Is there a gap in a qubit chain with the move 101 ↔ 110?

Each site of an infinite chain has the states |0⟩, |1⟩, and H = Σhᵢ, where hᵢ acts on 3 consecutive sites as P₁ + P₂, with orthogonal projectors on
P₁: 3|101⟩ − |110⟩
P₂: |100⟩
Bound Δ, the infimum of the positive spectrum over all finite defects and domain walls between zero-energy states.

All bounds are rounded outwards (lower ones down, upper ones up). The percentage after “at least” comes from the printed bounds, and is rounded down.

The moves conserve the count N(1). Up to period 3, the repeating patterns on which no term acts are 0 and 1.

Upper bounds. H maps a finite defect in such patterns only to other shapes and positions of it, and any positive level among these is at least Δ (z is the Bloch phase per step, tried at ±1). A search of hundreds of defects for low levels gave these examples:
- …000 10011 000… and …000 100101 000… form a closed class, which stays in place. On it 10H = [[21,−3], [−3,29]]. Here the lowest level is 2.
- …000 1 000… cannot move. On it H = 1.
- …111 0 111… only hops, in steps of 1. On it 10H = 10 − 3z − 3z⁻¹. At z = 1 this is 2/5.

On 4 sites, h₁+h₂ splits the strings on which it acts into connected classes:
0100 (and 2 more with this spectrum): 1
0101 0110: [[9,−3], [−3,1]]/10, eigenvalues 0, 1
1010 1100: [[9,−3], [−3,11]]/10, characteristic polynomial 10x² − 20x + 9, eigenvalues (10 − √10)/10, (10 + √10)/10
1011 1101 1110: [[9,−3,0], [−3,10,−3], [0,−3,1]]/10, eigenvalues 0, 7/10, 13/10

On 5 sites, h₁+h₂+h₃ has these classes:
00100 (and 6 more with this spectrum): 1
00101 00110: [[9,−3], [−3,1]]/10, eigenvalues 0, 1
01010 01100: [[9,−3], [−3,11]]/10, characteristic polynomial 10x² − 20x + 9, eigenvalues (10 − √10)/10, (10 + √10)/10
01011 01101 01110: [[9,−3,0], [−3,10,−3], [0,−3,1]]/10, eigenvalues 0, 7/10, 13/10
10100 11000: [[19,−3], [−3,11]]/10, eigenvalues 1, 2
10101 10110 11001 11010 11100: [[18,−3,−3,0,0], [−3,10,0,−3,0], [−3,0,11,0,0], [0,−3,0,10,−3], [0,0,0,−3,11]]/10, characteristic polynomial (x − 2)(100x² − 150x + 53)(100x² − 250x + 153), eigenvalues (15 − √13)/20, (15 + √13)/20, (25 − √13)/20, (25 + √13)/20, …
10111 11011 11101 11110: [[9,−3,0,0], [−3,10,−3,0], [0,−3,10,−3], [0,0,−3,1]]/10, characteristic polynomial x(x − 1)(50x² − 100x + 41), eigenvalues 0, (10 − 3√2)/10, 1, (10 + 3√2)/10

Lower bounds. Let εₘ be the least nonzero level of m consecutive terms with open ends. Terms more than 2 apart commute, so their products are ≥ 0, and ‖h‖ ≤ 1. Squaring the block and adding its translates, as Knabe did, then gives Δ ≥ (mεₘ − 2²)/(m − 2), which no length below makes positive. A semidefinite program also finds a γ for which H² − γH splits into positive m-term pieces and positive distant products, so Δ ≥ γ.
m | largest matrix | εₘ ≥ | in the class of | unknowns in the program | γ | seconds
3 | 5 | 0.5697 | 10101 | 10 | 0.399999 | 0.05
4 | 9 | 0.5116 | 101011 | – | not run | 0.01
5 | 14 | 0.4787 | 1010111 | – | not run | 0.02
6 | 28 | 0.4583 | 10101111 | – | not run | 0.05
7 | 48 | 0.4449 | 101011111 | – | not run | 0.1
8 | 90 | 0.4357 | 1010111111 | – | not run | 0.4
9 | 165 | 0.4290 | 10101111111 | – | not run | 0.3

A short certificate, checked exactly, is M = (25/42){h₁,h₂} + (17/42){h₂,h₃} + {h₁,h₃} + ΣᵢΣ_P aᵢ(P) Pᵢ ≥ 0, where h = ΣP:
projector | a₁, a₂, a₃ | 1 − Σa
P₁ | 5/28, 3/10, 17/140 | 2/5
P₂ | 1/4, 1/5, 3/20 | 2/5
The anticommutators have total weight 1 at each distance up to 2, as in H², and farther terms commute and have products ≥ 0. So the translates of M add up to at most H² − (2/5)H, and Δ ≥ 2/5. On each class of connected states on which a term acts, M is
00100: 3/20
00101 00110: [[153,−51], [−51,17]]/1400, eigenvalues 0, 17/140
01000 (and 1 more with this spectrum): 1/5
01010 01100: [[567,−444], [−444,548]]/2100, characteristic polynomial 73500x² − 39025x + 1893, eigenvalues 0.0540, 0.477
01011 01101 01110: [[378,−279,51], [−279,297,−68], [51,−68,17]]/1400, characteristic polynomial x(11200x² − 5536x + 221), eigenvalues 0, 0.0438, 0.450
10000 (and 3 more with this spectrum): 1/4
10100 11000: [[1773,−447], [−447,283]]/840, characteristic polynomial 23520x² − 57568x + 10065, eigenvalues 0.190, 2.26
10101 10110 11001 11010 11100: [[7938,−2421,−2109,378,0], [−2421,1482,378,−1026,225], [−2109,378,1415,0,0], [378,−1026,0,1659,−963], [0,225,0,−963,1096]]/4200, eigenvalues 0.00227, 0.127, 0.230, 0.645, …
10111 11011 11101 11110: [[225,−300,75,0], [−300,553,−304,51], [75,−304,297,−68], [0,51,−68,17]]/1400, characteristic polynomial x²(2800x² − 2184x + 255), eigenvalues 0 (×2), 0.143, 0.637

The certificate meets the last defect's level, so Δ = 2/5 exactly. The level ε₉ exceeds Δ by at least 7.2%.